Metropolis dynamics of a binary source with two bits of memory

A doubly infinite stationary sequence of bits continues with a 1 after 00, 01, 10 and 11 with probabilities 3/4, 1/3, 3/4 and 3/4. Each site flips at the rate min(1, new probability/old probability). Bound the generator's gap Δ in equilibrium.

All bounds are rounded outwards (lower ones down, upper ones up), and the certificate's g − Σa is rounded down. The percentage width comes from the printed bounds, as does the percentage after “at least”, which is rounded down.

Minus the generator is H = Σhᵢ, where hᵢ flips site i (the dot), and is a projector times the sum g of its two rates:
context | 0 → 1 | 1 → 0 | g
00·00 00·01 10·00 10·01 | 1 | 1/8 | 9/8
00·10 01·00 01·01 10·10 | 1/2 | 1 | 3/2
00·11 10·11 11·00 11·01 | 1 | 1/3 | 4/3
01·10 | 3/16 | 1 | 19/16
01·11 11·10 | 1 | 8/9 | 17/9
11·11 | 1 | 4/27 | 31/27

Path coupling gives Δ ≥ κ if a one-site difference between two copies always heals faster, by κ, than it spreads. It spreads to a neighbour at the difference of that neighbour's two flip rates. The worst contexts, one for each net rate:
context | healing rate | spreading rates at offsets −2,−1,1,2 | net
0001·1010 | 19/16 | 1/2, 5/24, 5/24, 13/16 | −13/24
0011·1111 | 31/27 | 2/3, 1/9, 5/27, 20/27 | −5/9
0010·1010 | 3/2 | 0, 1/2, 7/8, 13/16 | −11/16
1111·1111 | 31/27 | 20/27, 5/27, 5/27, 20/27 | −19/27
0101·1010 | 19/16 | 13/16, 5/24, 5/24, 13/16 | −41/48
So it fails.

On 2 free sites (in parentheses) between fixed ones, the slowest blocks of H are
00(00,01,10,11)00 (and 3 more with this spectrum): [[16,−8,−8,0], [−1,5,0,−4], [−1,0,5,−4], [0,−8,−8,16]]/8, eigenvalues 0, 5/8, 2, 21/8
00(00,01,10,11)10 (and 3 more with this spectrum): [[72,−24,−48,0], [−48,96,0,−48], [−6,0,15,−9], [0,−16,−48,64]]/48, characteristic polynomial x(96x³ − 494x² + 771x − 374), eigenvalues 0, 1.01, 1.41, 2.72
00(00,01,10,11)11 (and 3 more with this spectrum): [[144,−72,−72,0], [−24,96,0,−72], [−9,0,81,−72], [0,−24,−64,88]]/72, characteristic polynomial x(216x³ − 1227x² + 2200x − 1239), eigenvalues 0, 1.16, 1.84, 2.67
11(00,01,10,11)11: [[54,−27,−27,0], [−9,36,0,−27], [−9,0,36,−27], [0,−4,−4,8]]/27, characteristic polynomial x(3x − 4)(81x² − 294x + 218), eigenvalues 0, (49 − √439)/27, 4/3, (49 + √439)/27

On 3 free sites, the slowest blocks of H are
00(000,001,010,011,100,101,110,111)00 (and 3 more with this spectrum): [[144,−48,−48,0,−48,0,0,0], [−6,78,0,−24,0,−48,0,0], [−6,0,54,−24,0,0,−24,0], [0,−48,−48,144,0,0,0,−48], [−6,0,0,0,78,−48,−24,0], [0,−6,0,0,−6,21,0,−9], [0,0,−48,0,−48,0,144,−48], [0,0,0,−16,0,−48,−16,80]]/48, eigenvalues 0, 0.587, (37 − √249)/16, 1.56, 1.64, …
00(000,001,010,011,100,101,110,111)10 (and 3 more with this spectrum): [[360,−72,−144,0,−144,0,0,0], [−144,432,0,−144,0,−144,0,0], [−18,0,117,−27,0,0,−72,0], [0,−48,−144,336,0,0,0,−144], [−18,0,0,0,162,−72,−72,0], [0,−18,0,0,−144,306,0,−144], [0,0,−144,0,−144,0,432,−144], [0,0,0,−48,0,−128,−128,304]]/144, eigenvalues 0, 0.689, 1.36, 1.91, 2.48, …

A short certificate, checked exactly, is M = 0.5{h₁,h₂} + 0.5{h₂,h₃} + {h₁,h₃} + ΣᵢΣ_P aᵢ(P) g(P) Pᵢ ≥ 0, where h = Σg(P) P, with one projector P for each context:
context | g | a₁, a₂, a₃ | g − Σa
00·00 | 9/8 | 0.1, 0.6, 0.12 | 0.305
00·01 | 9/8 | 0.4, 0.2, 0.22 | 0.305
00·10 | 3/2 | 0.8, 0.7, −0.3 | 0.3
00·11 | 4/3 | 0.8, 0.45, −0.22 | 0.303
01·00 | 3/2 | −0.25, 0.7, 0.75 | 0.3
01·01 | 3/2 | −0.1, 0.5, 0.8 | 0.3
01·10 | 19/16 | 0.5, −0.08, 0.46 | 0.3075
01·11 | 17/9 | 0.95, 0, 0.63 | 0.308
10·00 | 9/8 | 0.2, 0.2, 0.42 | 0.305
10·01 | 9/8 | 0.4, 0, 0.42 | 0.305
10·10 | 3/2 | 0.8, 0.5, −0.1 | 0.3
10·11 | 4/3 | 0.66, 0.4, −0.03 | 0.303
11·00 | 4/3 | −0.15, 0.4, 0.78 | 0.303
11·01 | 4/3 | −0.05, 0.45, 0.63 | 0.303
11·10 | 17/9 | 0.67, 0, 0.91 | 0.308
11·11 | 31/27 | 0.45, −0.1, 0.49 | 0.308
The anticommutators have total weight 1 at each distance up to 2, as in H², and farther terms commute and have products ≥ 0. So the translates of M add up to at most H² − 0.3H, and Δ ≥ 0.3.

The transfer matrix on 00, 01, 10, 11 is [[3,9,0,0], [0,0,8,4], [3,9,0,0], [0,0,3,9]]/12. From x(x − 1)(16x² − 5) = 0 its top eigenvalue is 1, with left vector (1, 3, 3, 4) and right (1, 1, 1, 1). So P(000) = 1/44, P(001) = 3/44, P(010) = 2/11, P(011) = 1/11, P(100) = 3/44, P(101) = 9/44, P(110) = 1/11, P(111) = 3/11.

Upper bounds. A test function Σₓe^(ikx)uₓ gives Δ ≤ f/S, its Dirichlet form over its variance, per site. Below, [w] is 1 where the string w occurs and 0 elsewhere. For u = [0] at k = π, f sums probability × rate × |change|² over one direction of each move that contributes: 0(1→0)0 2/11 × 1/8 × 1; 0(1→0)10 1/44 × 1 × 1; 0(1→0)11 3/44 × 1/3 × 1; 01(1→0)0 1/44 × 1 × 1; 01(1→0)10 3/176 × 1 × 1; 01(1→0)11 9/176 × 8/9 × 1; 11(1→0)0 3/44 × 1/3 × 1; 11(1→0)10 9/176 × 8/9 × 1; 11(1→0)11 27/176 × 4/27 × 1. S is the Fourier sum of the covariances at all distances. The best few distinct bounds from each length of string, with k the best multiple of π/2 or π/3 for each u:
u | mean | covariance at distance 0, 1, … | k | S | f | Δ ≤
[0] | 4/11 | 28/121, −5/121, 35/484 | π | 68/121 | 43/176 | 0.435
[01] | 3/11 | 24/121, −9/121, 15/242 | π | 72/121 | 59/176 | 0.564
[11] | 4/11 | 28/121, 17/121, 35/484 | 0 | 1132/1331 | 27/44 | 0.722
[010] | 2/11 | 18/121, −4/121, 7/121 | π | 50/121 | 5/22 | 11/20
[101] | 9/44 | 315/1936, −81/1936, 117/1936 | π | 981/1936 | 91/352 | 0.511
[0101] | 3/22 | 57/484, −9/484, 6/121, −9/484 | π | 171/484 | 167/704 | 0.672
Optimizing u on 3, 4, 5, 7, 9 sites (4, 8, 16, 64, 256 parameters, 0.5 s) gives Δ ≤ 0.432, 0.432, 0.427, 0.426, 0.426 at k = π.

Lower bounds. Let εₘ be the least nonzero level of m consecutive terms with the worst fixed boundary. Terms more than 2 apart commute, so their products are ≥ 0, and ‖h‖ ≤ 17/9. Squaring the block and adding its translates, as Knabe did, then gives Δ ≥ (mεₘ − 2² × 17/9)/(m − 2), which no length below makes positive. More flexibly, a semidefinite program makes Σᵢⱼhᵢhⱼ/(m − |i − j|) − γΣhᵢ/m + Y⊗1 − 1⊗Y ≥ 0 on the block, where Y acts on the excited states of m − 1 terms, within each class of strings that they connect. Over all translates Y cancels and only distant products are missing, so H² ≥ γH and Δ ≥ γ.
m | largest matrix | εₘ ≥ | that boundary | unknowns in Y | γ | seconds
3 | 8 | 0.5867 | 00…00 | 96 | 0.363 | 0.05
4 | 16 | 0.5207 | 00…00 | 448 | 0.377 | 0.1
5 | 32 | 0.4950 | 00…00 | 1920 | 0.411 | 2
6 | 64 | 0.4786 | 00…00 | – | not run | 0.03
7 | 128 | 0.4640 | 00…00 | – | not run | 0.1
8 | 256 | 0.4590 | 00…00 | – | not run | 0.6

What mattered at m = 5. Each version of that inequality is limited by a worst block state (uncertified), whose products at distance 0, 1, … add up to about the best γ, in units of its energy. With Y = 0 it has 17, 19, 28, 19, 17% of its energy on successive terms (averaged over degenerate states), whereas Y forces equal shares.
version | % of its energy in the leading contexts | products by distance | γ
Y = 0 | 01·10: 15, 00·10: 10, 01·00: 10, 01·01: 9, the rest: 56 | 1.4047, −0.5450, −0.7842, 0.0036, 0.0033 | 0.0823
no products beyond distance 2 | 01·10: 22, 01·11: 13, 11·10: 13, 11·11: 8, the rest: 44 | 1.445, −0.275, −0.790 | 0.379
full | 01·10: 17, 01·11: 15, 11·10: 15, 11·11: 8, the rest: 45 | 1.476, −0.268, −0.814, 0.004, 0.013 | 0.411

So 0.411 ≤ Δ ≤ 0.426, a width of 3.5% of the upper bound. The level ε₈ exceeds Δ by at least 7.7%.